TM gap above band 4 of a rectangular photonic crystal of round rods, with plane group pg

Light in the plane of an infinite crystal obeys −∇²E = (2πν)² εE, for the field perpendicular to the plane, where ν is 1 over the vacuum wavelength. The cell is spanned by perpendicular vectors of lengths 1 and 1.25. With centres in fractional coordinates, ε = 6 in discs of radius 0.16 centred at (0.15, 0.15) and (0.85, 0.65); ε = 6 in discs of radius 0.08 centred at (1/2, 0.35) and (1/2, 0.85); and ε = 1 elsewhere. Bound max ν₄(k) and min ν₅(k) over the Brillouin zone.

Bounds, including that on |k|, are rounded outwards (lower ones down, upper ones up). So are the percentages that bound gap/midgap, which come from the printed bounds on ν.

Wave vectors are listed in the reciprocal basis, so exp(2πi G·r) is periodic for integers G = (h, j), and |G|² = h² + 0.64j². The discs fill f = 2×π×0.16²/1.25 ≈ 0.1287 and 2×π×0.08²/1.25 ≈ 0.03217 of the cell. So ε has mean 1.804 and Fourier coefficients 5 × Σ f F S, where F = 2J₁(x)/x at x = 2π|G| × radius, and S is the mean of exp(−2πi G·r) over the centres. These are the first few, with each entry calculated from unrounded values:

G | G² | x | F | S | coefficient
(0, 1) | 0.64 | 0.80, 0.40 | 0.921, 0.980 | 0, 0 | 0
(1, 0) | 1 | 1.01, 0.50 | 0.879, 0.969 | 0.588, −1 | 0.177
(1, 1) | 1.64 | 1.29, 0.64 | 0.807, 0.949 | −0.655 − 0.476i, 0 | −0.340 − 0.247i
(0, 2) | 2.56 | 1.61, 0.80 | 0.710, 0.921 | −0.309 − 0.951i, −0.309 + 0.951i | −0.187 − 0.293i
(1, 2) | 3.56 | 1.90, 0.95 | 0.613, 0.892 | −0.182 − 0.559i, 0.309 − 0.951i | −0.027 − 0.357i
(2, 0) | 4 | 2.01, 1.01 | 0.573, 0.879 | −0.309, 1 | 0.027
(2, 1) | 4.64 | 2.17, 1.08 | 0.518, 0.860 | −0.769 − 0.559i, 0 | −0.256 − 0.186i

Write [g] for a function's matrix in the kept plane waves. Ritz's method, with [ε], gives upper bounds. By Cauchy–Schwarz, multiplication by a positive g is at least the operator that is [1/g]⁻¹ on those waves and 0 on the rest. Apply that to g = c − ε, with a constant c > 6. The omitted waves then decouple and see ε = c. So replacing [ε] by c − [1/g]⁻¹ gives lower bounds, so long as each omitted wave has |k + G|² ≥ cν².

Symmetry and time reversal leave 1/4 of the zone, a quadrilateral with corners Γ = (0, 0), Y = (0, 1/2), X = (1/2, 0) and S = (1/2, 1/2). There |k| ≤ 0.641, so c = (least omitted |G| − 0.641)²/0.93², rounded down, serves up to ν = 0.93. Where a coarse search puts the edges:

waves | next G² | c | ν₄ at X | ν₅ at (3/8, 0) | time
15 | 4 | 2.13 | ≤ 0.712, no lower bound | ≤ 0.809, no lower bound | 5 ms
47 | 11.56 | 8.8 | [0.625, 0.690] | [0.732, 0.780] | 14 ms
133 | 35.24 | 32.4 | [0.6776, 0.6828] | [0.7692, 0.7731] | 76 ms
353 | 89.96 | 90.4 | [0.6810, 0.6823] | [0.77172, 0.77244] | 0.9 s

With 353 waves, the symmetry points and corners have:

k | vacuum ν² | ν₄ | ν₅
Γ | 0, 16/25 (×2), 1 (×2) | [0.664, 0.666] | [0.852, 0.854]
Y | 4/25 (×2), 29/25 (×4) | [0.668, 0.670] | [0.824, 0.826]
X | 1/4 (×2), 0.89 (×4) | [0.681, 0.683] | [0.773, 0.775]
S | 0.41 (×4), 1.69 (×4) | [0.533, 0.535] | [0.873, 0.875]

The quadratic form is convex in k. So on a triangle, the top Ritz value in the centre's four lowest states is greatest at a corner, and bounds ν₄ from above. Five triangles give ν₄ ≤ 0.7210:

corners | its ν there
Γ, Y, (1/4, 1/4) | 0.6866, 0.7014, 0.6754
Γ, X, (1/4, 1/4) | 0.7210, 0.7169, 0.6784
(1/4, 1/4), Y, (1/4, 1/2) | 0.6569, 0.7090, 0.6228
(1/4, 1/4), (1/4, 1/2), S | 0.6714, 0.6151, 0.5473
(1/4, 1/4), X, S | 0.6666, 0.7182, 0.5541

For ν₅, take the lower-bound form, replace it by its tangent in k at the centre, and add a large penalty, of rank four, on its own four lowest states there. The least eigenvalue is then at most ν₅², and concave in k, so it's least at a corner. Five triangles give ν₅ ≥ 0.7391:

corners | its ν there
Γ, Y, S | 0.7679, 0.7806, 0.7606
Γ, (1/4, 0), (1/4, 1/4) | 0.8160, 0.7881, 0.7663
(1/4, 0), X, (1/4, 1/4) | 0.7798, 0.7391, 0.7860
(1/4, 1/4), X, (1/2, 1/4) | 0.7855, 0.7411, 0.8032
(1/4, 1/4), (1/2, 1/4), S | 0.7758, 0.8085, 0.8625

Now bisect the worst cell repeatedly, each half keeping its parent's bound if that is better.

triangles | max ν₄ ≤ | min ν₅ ≥ | gap/midgap ≥ | time
2 + 2 | 0.7531 | 0.7277 | not proved | 0.7 s
5 + 5 | 0.7210 | 0.7391 | 2.4% | 2.1 s
20 + 20 | 0.6888 | 0.7682 | 10.8% | 9.3 s
80 + 80 | 0.6823 | 0.7693 | 11.9% | 35 s

So 0.6823 < ν < 0.7693 has no TM mode. Conversely ν₄ ≥ 0.6810 at X and ν₅ ≤ 0.7702 at (7/16, 0), which encloses both edges and limits the ratio to 12.3%. Before rounding, the cutoff's uncertainty in those two levels makes up 92% of the enclosures' combined width. Those two Ritz states hold 62% and 44% of their electric energy where ε = 6.

TE modes fill this gap: band 3 runs from below 0.596 at S to above 0.859 at Y.

With 147 waves and other sizes:

radius | max ν₄ | min ν₅
0.145, 0.065 | [0.731, 0.740] | [0.796, 0.801]
0.155, 0.075 | [0.693, 0.702] | [0.776, 0.782]
0.165, 0.085 | [0.658, 0.665] | [0.753, 0.760]
0.175, 0.095 | [0.630, 0.636] | [0.728, 0.735]

Raising ε anywhere lowers every frequency, so 0.702 < ν < 0.753 stays free of TM modes even if each radius errs independently by up to 0.005.